Band bottom of a rhombohedral array of antidots with space group R3̄m

A particle in the infinite continuum has H = −∇²/(4π²) + V. The cell is spanned by two unit vectors 120° apart and a perpendicular one of length 2, with extra translations (2/3, 1/3, 1/3) and (1/3, 2/3, 2/3). With centres in fractional coordinates, V = 0.8 in a ball of radius 0.29 centred at (0, 0, 1/2); and V = 0 elsewhere. Bound its least energy E₀.

Bounds are rounded outwards (lower ones down, upper ones up), and each term in a sum's upper bound is rounded up. Percentage widths come from the printed numbers.

The balls fill f = 3×(4π/3)×0.29³/(2×√3/2) ≈ 0.176947 of the cell. So ⟨V⟩ ≈ 0.141558, its variance is σ² ≈ 0.09321, and 0 ≤ E₀ ≤ 0.1416. Wave vectors are listed in the reciprocal basis, so exp(2πi G·r) is periodic for integers G = (h, j, l) with j + l − h divisible by 3, and |G|² = (4/3)[h² + hj + j² + 0.1875l²]. The ground state is periodic, and every wave but the constant has kinetic energy t = |G|² ≥ 19/12. Temple's bound is ⟨V⟩ − σ²/(19/12 − ⟨V⟩) ≥ 0.0769. Capping all those t at 19/12 lowers H to 19/12 + V minus 19/12 times the projector on the constant. So E is a lower bound if 19/12 + V − E is positive, with harmonic mean at least 19/12. At E = 0.098 that mean is 1/(0.176947/(19/12 + 0.702) + 0.823053/(19/12 − 0.098)) ≈ 1.58341.

The Fourier coefficients are V(G) = V f F S, where F = 3(sin x − x cos x)/x³ at x = 2π|G| × radius, and S is the mean of exp(−2πi G·r) over the centres. Let w sum |V(G)|² over a set of equivalent G, so that by Parseval the w total σ². Off the constant, H ≥ t, so by the Schur complement any E below 19/12 with Σ w/(t − E) ≤ ⟨V⟩ − E is a lower bound. Try E = 0.0991, with F and w calculated from unrounded values:

G | count | t | x | F | S | w | w/(t − 0.0991) ≤
(1, 0, 1) | 6 | 19/12 | 2.29 | 0.564 | −1 | 0.03824 | 0.02577
(0, 0, 3) | 2 | 2.25 | 2.73 | 0.427 | −1 | 0.007304 | 0.00340
(0, 1, 2) | 6 | 7/3 | 2.78 | 0.411 | 1 | 0.02035 | 0.00911
(1, 1, 0) | 6 | 4 | 3.64 | 0.168 | 1 | 0.00340 | 0.00088
(1, 0, 4) | 6 | 16/3 | 4.21 | 0.047 | 1 | 0.000261 | 0.00005
(0, 2, 1) | 6 | 67/12 | 4.31 | 0.030 | −1 | 0.000105 | 0.00002
(1, 1, 3) | 12 | 6.25 | 4.56 | −0.009 | −1 | 1.83×10⁻⁵ | 0.00001
(2, 0, 2) | 6 | 19/3 | 4.59 | −0.013 | 1 | 1.98×10⁻⁵ | 0.00001

The remaining 0.02351, or 25% of σ², has t ≥ 91/12 and adds at most 0.00315. The total, 0.04240, is under ⟨V⟩ − E ≥ 0.04245, so E₀ ≥ 0.0991, which beats 0.098.

Now keep all waves below t = Λ, and write [g] for a function's matrix in them. Schur's bound subtracts ([V²] − [V]²)/(Λ − E) from [V]. Capping the kinetic energy at Λ replaces [V] by [1/(Λ + V − E)]⁻¹ − Λ + E, since a positive g is at least [1/g]⁻¹. Either way, E is a lower bound if t plus that matrix has no eigenvalue below E.

waves | Λ | Ritz (upper) | Schur | capped | width/(⟨V⟩ − E₀) | time
1 | 19/12 | 0.142 | 0.079 | 0.098 | 143% | 4 ms
15 | 4 | 0.1122 | 0.1067 | 0.1073 | 16% | 4 ms
51 | 91/12 | 0.1117 | 0.1091 | 0.1093 | 7.8% | 8 ms
155 | 16 | 0.11100 | 0.11028 | 0.11030 | 2.3% | 36 ms
391 | 30.25 | 0.11088 | 0.11059 | 0.11060 | 0.91% | 0.2 s
999 | 667/12 | 0.11083 | 0.11071 | 0.11071 | 0.39% | 2.2 s

So 0.11071 ≤ E₀ ≤ 0.11083. From 155 waves on, the width falls about as Λ^−1.4. The Ritz state has kinetic energy 0.025, and 11% of its weight in the balls, which fill 18%.

Second-order perturbation theory has Σw/t ≈ 0.02415 + 0.00325 + 0.00872 + 0.00085 + 0.00005 + 0.00002 + 3×10⁻⁶ + 3×10⁻⁶, plus at most 0.00311. Its energy, in [0.1014, 0.1046], is provably too low.

At other strengths:

V scaled by | ⟨V⟩ | capped, one wave | E₀ from 391 waves
−1 | −0.1416 | −0.2228 | [−0.18981, −0.18935]
0.25 | 0.0354 | 0.0319 | [0.03311, 0.03315]
1 | 0.1416 | 0.0980 | [0.11060, 0.11088]
4 | 0.5662 | 0.1954 | [0.2643, 0.2668]